³⁷Ar in the d5/2–s1/2–d3/2 shell model with a surface delta force, spin 1/2

³⁷Ar is modelled as ten protons and eleven neutrons outside an inert ¹⁶O core, in the finite basis of the orbits 0d5/2, 1s1/2 and 0d3/2 at ε = 0, 0.9 and 5.1 MeV. They interact only through the surface delta force −4πA δ(Ω₁₂), with all radial integrals set to 1 and A = 1.2 MeV for pairs of isospin 0 and 1 MeV for isospin 1. Bound E, the lowest of the 19 levels with spin I = 1/2.

Bounds are rounded outwards (lower ones down, upper ones up). Gaps come from the printed numbers, and each set of other percentages is rounded to sum to 100%, counting any unlisted rest.

Diagonal elements of the interaction V, in MeV:
d5/2–d5/2, J = 0…5: −3.00, −1.95, −0.69, −1.10, −0.29, −1.71
d5/2–s1/2, J = 2, 3: −0.96, −2.40 (T = 0) and −1.20, 0 (T = 1)
d5/2–d3/2, J = 1…4: −4.32, −1.71, −0.89, −1.71 (T = 0) and 0, −0.34, 0, −1.14 (T = 1)
s1/2–s1/2, J = 0, 1: −1.00, −1.20
s1/2–d3/2, J = 1, 2: −2.40, −1.44 (T = 0) and 0, −0.80 (T = 1)
d3/2–d3/2, J = 0…3: −2.00, −1.44, −0.40, −1.44
Between J = 0 pairs in d5/2, s1/2, d3/2, V ≈ [−3.00, −1.73, −2.45; −1.73, −1.00, −1.41; −2.45, −1.41, −2.00].

Average over all determinants of protons (d5/2)⁶ (s1/2)² (d3/2)², neutrons (d5/2)⁶ (s1/2)² (d3/2)³. Pair counts times means of the unrounded V, isospin 0 then 1, are 21·(−1.543) + 45·(−0.600) for d5/2–d5/2, 12·(−1.800) + 36·(−0.500) for d5/2–s1/2, 15·(−1.800) + 45·(−0.500) for d5/2–d3/2, 3·(−1.200) + 3·(−1.000) for s1/2–s1/2, 5·(−1.800) + 15·(−0.500) for s1/2–d3/2 and 3.75·(−1.440) + 6.25·(−0.667) for d3/2–d3/2. With Σε = 29.1, this centroid, taken without regard to spin, is −152.07.

H is the sum over 210 pairs of V + (ε₁ + ε₂)/20, whose lowest eigenvalues, with their (J, T), are at least −7.018 (1, 0), −5.824 (0, 1), −4.048 (3, 0), −3.896 (2, 0) and −3.795 (1, 0). So E ≥ 210·(−7.018) ≥ −1473.78. By Sasaki's bound one pair state holds at most (21 − 1)/2 = 10 pairs, so filling the multiplets gives E ≥ 30·(−7.018) + 30·(−5.824) + 70·(−4.048) + 50·(−3.896) + 30·(−3.795) ≥ −977.27.

Minimizing ⟨H⟩ over two-body density matrices that obey necessary conditions gives a lower bound. Coupled to good angular momentum, the matrix has 63 entries, with ⟨I²⟩ = 3/4 and ⟨T²⟩ ≥ 3/4. D, Q and G require ⟨O†O⟩ ≥ 0 for O = aa, a†a† and a†a, and T1 and T2 require ⟨O†O + OO†⟩ ≥ 0 for a†a†a† and a†a†a, in blocks labelled by the rank and isospin of O. Where a row's optimum clearly violates a block not yet imposed, one is named.
conditions | blocks, largest size | E ≥ | gap | violated eigenvalue | time
D | 10, 5 | −812.32 | 20533% | G(1, 0): −24 | 20 ms
DQ | 20, 5 | −158.24 | 93% | G(2, 0): −0.042 | 40 ms
DG | 22, 8 | −165.04 | 305% | Q(2, 0): −0.15 | 60 ms
DQG | 32, 8 | −157.50 | 70% | T2(3/2, 1/2): −0.031 | 80 ms
+T1 | 45, 22 | −157.50 | 70% | T2(3/2, 1/2): −0.031 | 0.1 s
+T2 | 60, 66 | −157.31 | 64% | – | 0.9 s
From above, diagonalization (128 states, 0.1 s) gives −155.27. So −157.31 ≤ E ≤ −155.27 MeV, with the lower bound from the +T2 row, whose own certificate isn't printed. Gaps to that upper bound are shares of 3.20 MeV, the trial state's gain below the centroid.

In the trial state, the DQG certificate's squares make up its gap of 2.23 MeV (G 86%, Q 14%). Of its 12 G blocks, these matter most. Listed, from unrounded values, are the lowest eigenvalue at the DQ optimum, the MeV lost if the block is dropped, its squares' value in the trial state, and the main transitions in its leading square.
block | eigenvalue | loss | value | transitions
(3, 0) | −0.03 | 0.11 | 0.74 | 49% d3/2→d5/2, 42% d5/2→d5/2, 4% d3/2→d3/2
(1, 0) | −0.02 | 0.068 | 0.41 | 82% d5/2→d5/2, 9% d3/2→d3/2
(2, 0) | −0.04 | 0.058 | 0.75 | 39% d3/2→s1/2, 28% s1/2→d5/2, 13% d3/2→d5/2

The orbits' occupations (uncertified), and the number of pairs in the fullest J = 0 isotriplet:
optimum | d5/2 | s1/2 | d3/2 | pairs
DQ | 11.61 | 3.78 | 5.60 | 3.49
DQG | 11.60 | 3.75 | 5.66 | 3.28
+T1 | 11.60 | 3.75 | 5.66 | 3.28
+T2 | 11.59 | 3.75 | 5.66 | 3.22
diagonalization | 11.64 | 3.36 | 6.00 | 2.87

The lowest level of each of these spins, with the same H, has these two lower bounds and upper bound:
I | DQG | +T2 | E ≤
1/2 | −157.50 | −157.31 | −155.27
3/2 | −156.95 | −156.79 | −156.19
5/2 | −155.81 | −155.59 | −154.05
7/2 | −153.96 | −153.70 | −152.67
9/2 | −151.41 | −151.24 | −148.64
11/2 | −148.20 | −148.20 | −148.18
13/2 | −143.31 | −143.30 | −143.29
These figures can't order I = 1/2 against I = 3/2. Above the I = 3/2 level, I = 5/2 lies at 0.60 to 2.74, I = 7/2 lies at 2.49 to 4.12 and I = 9/2 lies at 4.95 to 8.15 MeV, and I = 11/2 and 13/2 lie above it too.